Quantum Max Cut on a graph with 9 vertices and 12 edges, with weights

On 9 qubits, hᵢⱼ = (1 − SWAPᵢⱼ)/2 projects on a singlet. Bound the top eigenvalue λ of Σ w hᵢⱼ over the 12 edges:
w = 2 on 1–4, 2–6, 3–4, 4–5, 5–6, 7–8
w = 1 on 1–2, 2–3, 2–4, 5–9, 6–7, 8–9

Bounds are rounded outwards (lower ones down, upper ones up). Percentages come from the printed bounds, and the share of λ that the matching achieves is rounded down.

Any state's score bounds λ from below. A maximum cut, {1,2,3,5,7,9} | {4,6,8}, misses 1–2, 2–3, 5–9, and scores 15/2 as a product state. Singlets on the matching 1–2, 3–4, 5–6, 7–8 leave 1/4 on the other edges, and score 7 + 11/4 = 9.75.

From above, a star of d edges has Σh ≤ (d+1)/2, so the positive parts of 2⟨h⟩ − 1 form a fractional matching. Its dual, yᵢ + yⱼ ≥ w with y = 2 on {4,8} and 1 on {2,5,6} (0 elsewhere), gives λ ≤ (18 + 7)/2 = 12.5.

Squares of Hermitian operators are nonnegative, and expand by h² = h and {hᵢⱼ, hᵢₖ} = (hᵢⱼ + hᵢₖ − hⱼₖ)/2. Images are under (1 3).
  (2 − (h₁₂ + h₂₃ + h₂₆))² = 4 − 2(h₁₂ + h₂₃ + h₂₆) − 0.5(h₁₃ + h₁₆ + h₃₆), weight 80
  (9 − 5(h₁₄ + h₃₄) − 2h₂₄ − 3h₄₅)² = 81 − 40(h₁₄ + h₃₄) − 19h₂₄ − 27h₄₅ − 5(h₁₂ + h₂₃) − 12.5h₁₃ − 7.5(h₁₅ + h₃₅) − 3h₂₅, weight 11
  (8 − 3h₄₅ − 4h₅₆ − 5h₅₉)² = 64 − 25.5h₄₅ − 32h₅₆ − 37.5h₅₉ − 6h₄₆ − 7.5h₄₉ − 10h₆₉, weight 6
  (2 − (h₂₆ + h₅₆ + h₆₇))² = 4 − 2(h₂₆ + h₅₆ + h₆₇) − 0.5(h₂₅ + h₂₇ + h₅₇), weight 67
  (6 − 4h₂₆ − 3h₅₆ − 2h₆₇)² = 36 − 22h₂₆ − 18h₅₆ − 13h₆₇ − 6h₂₅ − 4h₂₇ − 3h₅₇, weight 7
  (6 − 5h₇₈ − 2h₈₉)² = 36 − 30h₇₈ − 15h₈₉ − 5h₇₉, weight 15
  (3 − 2(h₁₂ + h₁₄ + h₂₄))² = 9 − 6(h₁₂ + h₁₄ + h₂₄), weight 2, 2 images
The weighted sum is ≥ 0, with constant 80×4 + 11×81 + 6×64 + 67×4 + 7×36 + 15×36 + 2×2×9 = 2691. Dropping non-edges, each coefficient of −h should reach 226w:
  1–2, 2–3: 80×2 + 11×5 + 2×6 = 227
  1–4, 3–4: 11×40 + 2×6 = 452
  2–4: 11×19 + 2×2×6 = 233
  2–6: 80×2 + 67×2 + 7×22 = 448, short by 4
  4–5: 11×27 + 6×25.5 = 450, short by 2
  5–6: 6×32 + 67×2 + 7×18 = 452
  5–9: 6×37.5 = 225, short by 1
  6–7: 67×2 + 7×13 = 225, short by 1
  7–8: 15×30 = 450, short by 2
  8–9: 15×15 = 225, short by 1
Since h ≤ 1, λ ≤ (2691 + 11)/226 < 11.9558.

Diagonalization certifies 10.96159 ≤ λ ≤ 10.96160. Measured from the lower end, the stars are 14% off and these squares 9.1%. At level k of a hierarchy, a semidefinite program finds the best sum of squares of degree-k polynomials in Paulis or swaps:
  Pauli level 1 (29 moments): λ ≤ 14.8618, 36% off
  swap level 1 (281 moments): λ ≤ 11.1849, 2.0% off
  Pauli level 2 (281 moments, 0.1 s): λ ≤ 11.0126, 0.47% off
  swap level 1 plus products of two edges (618 moments, 0.4 s): λ ≤ 10.96160, <0.001% off

Uncertified ⟨h⟩ at swap level 1 (in brackets, the top eigenstate), for one edge of each symmetry class: 0.51 (0.40) on 1–2, 0.68 (0.70) on 1–4, 0.21 (0.24) on 2–4, 0.77 (0.82) on 2–6, 0.53 (0.48) on 4–5, 0.59 (0.54) on 5–6, 0.74 (0.82) on 5–9, 0.41 (0.30) on 6–7, 0.92 (0.98) on 7–8, 0.44 (0.35) on 8–9. The relaxation puts 4.020 on the 10 pairs within {5…9}, where a total spin ≥ 1/2 allows (5 − 1)(5 + 3)/8 = 4. That constraint alone gives 11.1819, closing 1% of the gap.

Total spin 9/2 scores 0. For each lower total spin S, the top eigenvalue, and its bound from swap level 1 with ⟨hS²⟩ = S(S+1)⟨h⟩ imposed:
  S = 7/2, irrep [8,1], dimension 9 − 1 = 8: 4.796; bound 4.797
  S = 5/2, irrep [7,2], dimension 36 − 9 = 27: 8.060; bound 8.197
  S = 3/2, irrep [6,3], dimension 84 − 36 = 48: 10.331; bound 10.454
  S = 1/2, irrep [5,4], dimension 126 − 84 = 42: 10.962; bound 11.162
Only S = 1/2 has a bound reaching λ.

By the printed squares alone, the matching achieves 9.75/11.9558 ≥ 81.5% of λ.